Casimir bounds for Mn₁₂ as a 12-site fragment of the honeycomb lattice

Sites 1, 2, 4, 5, 6, 7, 9, 11 are Mn³⁺ (s = 2); sites 3, 8, 10, 12 are Mn²⁺ (s = 5/2). H = Σ J Sᵢ·Sⱼ over 12 bonds (model values, cm⁻¹):
J = 10 on 1–4, 2–5, 4–5, 4–7, 6–7, 7–9, 9–11
J = 6 on 2–3, 5–8, 8–10, 9–10, 11–12
Bound E₀, the lowest of its 5.1×10⁸ energies, by splitting H into solvable pieces.

Bounds, including those in the coupled state's steps, are rounded outwards (lower ones down, upper ones up). Gaps, the slack and its shares come from the printed numbers.

If H is a sum of pieces, E₀ is at least the sum of their lowest eigenvalues. S(A) sums the spins on the sites A, so S(A)² = Σ s(s+1) + 2Σ Sᵢ·Sⱼ. Two such spins of sizes a and b, coupled to c (written a ⊗ b → c), have S(A)·S(B) = [c(c+1) − a(a+1) − b(b+1)]/2. Images are under (1 6)(2 11)(3 12)(4 7)(5 9)(8 10).

Minimizing each bond, E₀ ≥ −7×10×2×(2 + 1) − 4×6×2×(5/2 + 1) − 6×(5/2)×(5/2 + 1) = −640.5. That would need S₄·S(1,5,7) = −3×6 = −18, below its minimum −14.

A star is a site with some of its neighbours. A linear program shares the couplings among stars:
  5 S₄·S(1,5,7) ≥ −5×2×(6 + 1) = −70; likewise S₇·S(4,6,9)
  6 S₂·S(3,5) ≥ −6×2×(9/2 + 1) = −66; likewise S₁₁·S(9,12)
  5 S₄·S(1,5) ≥ −5×2×(4 + 1) = −50; likewise S₇·S(6,9)
  4 S₅·S(2,8) ≥ −4×2×(9/2 + 1) = −44; likewise S₉·S(10,11)
  2 S₈·S(5,10) ≥ −2×(5/2)×(9/2 + 1) = −27.5; likewise S₁₀·S(8,9)
  2 S₈·S₁₀ ≥ −2×(5/2)×(5/2 + 1) = −17.5
Pairs in several pieces get their full J: 2×5 = 10 on 1–4, 4–5, 4–7; 6 + 4 = 10 on 2–5; 4 + 2 = 6 on 5–8; 3×2 = 6 on 8–10 (and pairs equivalent by symmetry). So E₀ ≥ −2×70 − 2×66 − 2×50 − 2×44 − 2×27.5 − 17.5 = −532.5.

Any state's mean energy bounds E₀ from above. A collinear state with 2, 4, 6, 8, 9, 12 down satisfies every bond and gives −7×40 − 37.5 − 4×30 = −437.5. In a coupled state Sᵢ acts as gᵢS(A) (projection theorem), with g = 1 at first. Joining A to B adds the energy K times the product S(A)·S(B), where K = Σ J gᵢgⱼ over the bonds between them:
  Align S(1,7) to 4: g = 1/2.
  Align S(3,5) to 9/2: g = 4/9 for s = 2 and 5/9 for s = 5/2.
  Align S(4,6) to 4: g = 1/2.
  Align S(9,12) to 9/2: g = 4/9 for s = 2 and 5/9 for s = 5/2.
  S₂ with S(3,5), 2 ⊗ 9/2 → 5/2: product (8.75 − 6 − 24.75)/2 = −11, K = 6×(5/9) + 10×(4/9) = 70/9, energy −770/9; g scales by (6 − 11)/8.75 = −4/7 and 11/7.
  S(2,3,5) with S₁₀, 5/2 ⊗ 5/2 → 5: product (30 − 8.75 − 8.75)/2 = 6.25, K = 0, energy 0; g scales by 1/2 and 1/2.
  S(9,12) with S₁₁, 9/2 ⊗ 2 → 5/2: product (8.75 − 24.75 − 6)/2 = −11, K = 10×(4/9) + 6×(5/9) = 70/9, energy −770/9; g scales by (24.75 − 11)/8.75 = 11/7 and −4/7.
  S(4,6) with S(9,11,12), 4 ⊗ 5/2 → 13/2: product (48.75 − 20 − 8.75)/2 = 10, K = 0, energy 0; g scales by (20 + 10)/48.75 = 8/13 and 5/13.
  S(1,7) with S(4,6,9,11,12), 4 ⊗ 13/2 → 5/2: product (8.75 − 20 − 48.75)/2 = −30, K = 3×10×(4/13)×(1/2) + 10×(220/819)×(1/2) = 4880/819, energy < −178.754; g scales by (20 − 30)/8.75 = −8/7 and 15/7.
  S(1,4,6,7,9,11,12) with S₈, 5/2 ⊗ 5/2 → 5: product (30 − 8.75 − 8.75)/2 = 6.25, K = 0, energy 0; g scales by 1/2 and 1/2.
  S(1,4,6,7,8,9,11,12) with S(2,3,5,10), 5 ⊗ 5 → 0: product (0 − 30 − 30)/2 = −30, K = 10×(30/91)×(22/63) + 6×(22/63)×(1/2) + 6×(1/2)×(1/2) + 6×(550/1911)×(1/2) = 2491/546, energy −12455/91.
So E₀ ≤ −2×770/9 − 178.754 − 12455/91 < −486.73, with S = 0.

method | certified E₀ | relative gap to −503.69
12 bonds | ≥ −640.50 | 27%
+ 20 stars | ≥ −532.50 | 5.7%
+ mixtures of S(A)², S(B)², S(A)·S(B) on pairs, ≤ 6 connected sites, stars or bicliques (0.4 s) | ≥ −532.50 | 5.7%
SDP, ⟨O†O⟩ ≥ 0 for O linear in the spins (36 moments, <0.1 s) | ≥ −646.40 | 28%
SDP, O quadratic (1167 moments, 2 s) | ≥ −504.96 | 0.25%
collinear | ≤ −437.50 | 13%
coupled | ≤ −486.73 | 3.4%
matrix-product state (80 multiplets kept, S = 0, 2 s) | ≤ −503.69 | 0

Uncertified ⟨Sᵢ·Sⱼ⟩, averaged over images, in the matrix-product state (coupled state in brackets): −4.96 (−4.62) on 1–4, −6.19 (−6.11) on 2–3, −4.58 (−4.89) on 2–5, −4.32 (−3.74) on 4–5, −4.22 (−4.62) on 4–7, −5.41 (−4.78) on 5–8, −7.55 (−7.50) on 8–10. The last split's slack, −503.69 + 532.5 = 28.81, divides among its pieces by how far their means in that state (from unrounded correlations) exceed their minima:
piece | mean | minimum | share with images
4 S₅·S(2,8) | −39.94 | −44 | 28%
5 S₄·S(1,5) | −46.37 | −50 | 25%
5 S₄·S(1,5,7) | −67.5 | −70 | 17%
2 S₈·S(5,10) | −25.9 | −27.5 | 11%
6 S₂·S(3,5) | −64.6 | −66 | 10%
2 S₈·S₁₀ | −15.1 | −17.5 | 8%
Rounding makes the shares total 99%.